Is there a bond in the 9lσg state of He₂³⁺?

An electron in ℝ³ has H = −½Δ − 2/r_A − 2/r_B in atomic units, with A and B fixed R apart. In ξ = (r_A+r_B)/R and η = (r_B−r_A)/R, the level that becomes 9l in the united atom, 9lσg, has axial angular momentum m = 0, no node in ξ and 8 nodes in η. With its energy E(R), does W = E + 4/R have a well, or dip under its limit at infinite R?

Bounds are rounded outwards (lower ones down, upper ones up), with the well's depth rounded down and distances after "good to" up. The percentage comes from the printed numbers.

At large R, 9lσg becomes the symmetric pair of n = 5 parabolic states with n₁ = 0, n₂ = 4, at −2/25. There W ≈ −2/25 + 2/R − 30/R² − 450/R³ (uncertified), which repels at long range through the charges 2 and 1 of the fragments.

With E = −2p²/R², 2r_Ar_B(H−E) is the sum of X = −∂(ξ²−1)∂ + p²(ξ²−1) − 4Rξ on ξ > 1 and Y = −∂(1−η²)∂ + p²(1−η²) on |η| < 1. X's lowest eigenvalue α and Y's ninth β grow with p and cancel at the level, so 9lσg lies above a trial energy exactly when α + β > 0 there. On Laguerre and Legendre series, X and Y are diagonal plus a sum of squares. Dropping the squares beyond a cut gives exact floors under α and β, and zeroing the coefficients beyond it gives ceilings.
An uncertified scan of the curve suggests three distances, and their energies the trial value W = −0.062, where p² = 2R + 0.031R²:
R = 40, p² ≈ 129.60: α ≥ −144.3 and β ≥ 145.2, so α + β ≥ 0.9.
R = 50, p² ≈ 177.50: α ≤ −180.8 and β ≤ 179.8, so α + β ≤ −1.
R = 60, p² ≈ 231.60: α ≥ −217.5 and β ≥ 219.5, so α + β ≥ 2.
So W is under −0.062 at 50 but above it at 40 and 60, and has a minimum between. Shorter cuts at N Laguerre and L Legendre terms of the right parity show how many that takes:
N | L | W(40) ≥ | W(50) ≤ | W(60) ≥ | well? | time
2 | 6 | −0.0701 | −0.0566 | −0.1168 | undecided | 6 ms
2 | 7 | −0.0670 | −0.0615 | −0.1086 | undecided | 7 ms
2 | 8 | −0.0634 | −0.0628 | −0.0657 | undecided | 5 ms
3 | 9 | −0.0606 | −0.0630 | −0.0611 | yes | 6 ms
3 | 10 | −0.0606 | −0.0630 | −0.0606 | yes | 6 ms

Closer triples narrow it. W(46) is at least 0.00031 under W(44) and 0.00011 under W(48). W(46.4) is at least 8.3×10⁻⁷ under W(46.2) and 2.9×10⁻⁶ under W(46.6). W(46.34) is at least 2.3×10⁻⁸ under W(46.32) and 1.4×10⁻⁸ under W(46.36). So a minimum lies within 0.02 of 46.34, where W ≤ −0.06355.

Here are more enclosures along 9lσg. The kinetic energy T, and W's slope, which the virial theorem gives as −(W+T)/R from unrounded values, are uncertified.
R | E | W + 2/25 | T | slope
28 | [−0.1567, −0.1566] | [0.0661, 0.0663] | 0.236 | −0.0080
37 | [−0.1637, −0.1636] | [0.0244, 0.0246] | 0.136 | −0.0022
46 | [−0.1506, −0.1505] | [0.0163, 0.0165] | 0.0651 | −3.4×10⁻⁵
58 | [−0.1299, −0.1298] | [0.0190, 0.0192] | 0.0474 | 0.00023
66.8 | [−0.1198, −0.1197] | [0.0200, 0.0202] | 0.0599 | 1×10⁻⁷
74 | [−0.1144, −0.1143] | [0.0196, 0.0198] | 0.0680 | −0.00010
120 | [−0.0991, −0.0990] | [0.0142, 0.0144] | 0.0772 | −9.5×10⁻⁵

To cover the gaps between these points, note that the product RE falls as R grows, with slope −T. So a floor under E at R keeps W ≥ −0.067 inwards as far as (RE + 4)/(−0.067):
E(66.8) ≥ −0.1198 gives RW ≥ −4.00264, good to 59.8.
E(59.8) ≥ −0.1275 gives RW ≥ −3.6245, good to 54.1.
E(54.1) ≥ −0.1359 gives RW ≥ −3.35219, good to 50.1.
E(50.1) ≥ −0.1429 gives RW ≥ −3.15929, good to 47.2.
E(47.2) ≥ −0.1483 gives RW ≥ −2.99976, good to 44.8.
E(44.8) ≥ −0.1528 gives RW ≥ −2.84544, good to 42.5.
E(42.5) ≥ −0.1568 gives RW ≥ −2.664, good to 39.8.
E(39.8) ≥ −0.1608 gives RW ≥ −2.39984, good to 35.9.
E(35.9) ≥ −0.165 gives RW ≥ −1.9235, good to 28.8.
E(28.8) ≥ −0.159 gives RW ≥ −0.5792, good to 9.
E(9) ≥ −0.102 gives RW ≥ 3.082, good to 0.
That is 11 steps. W ≥ −0.0642 takes 26 steps (60 ms). W ≥ −0.06365 takes 66 steps (0.2 s).

So the least W for R ≤ 66.8 is in [−0.06365, −0.06355], a gap of 2.7% of the depth 0.00365 that comes next. Leaving the well outwards costs at least 0.00365 hartree, as W(66.8) ≥ −0.0599. Its bottom is at least 0.016 above −2/25, so this well is only metastable.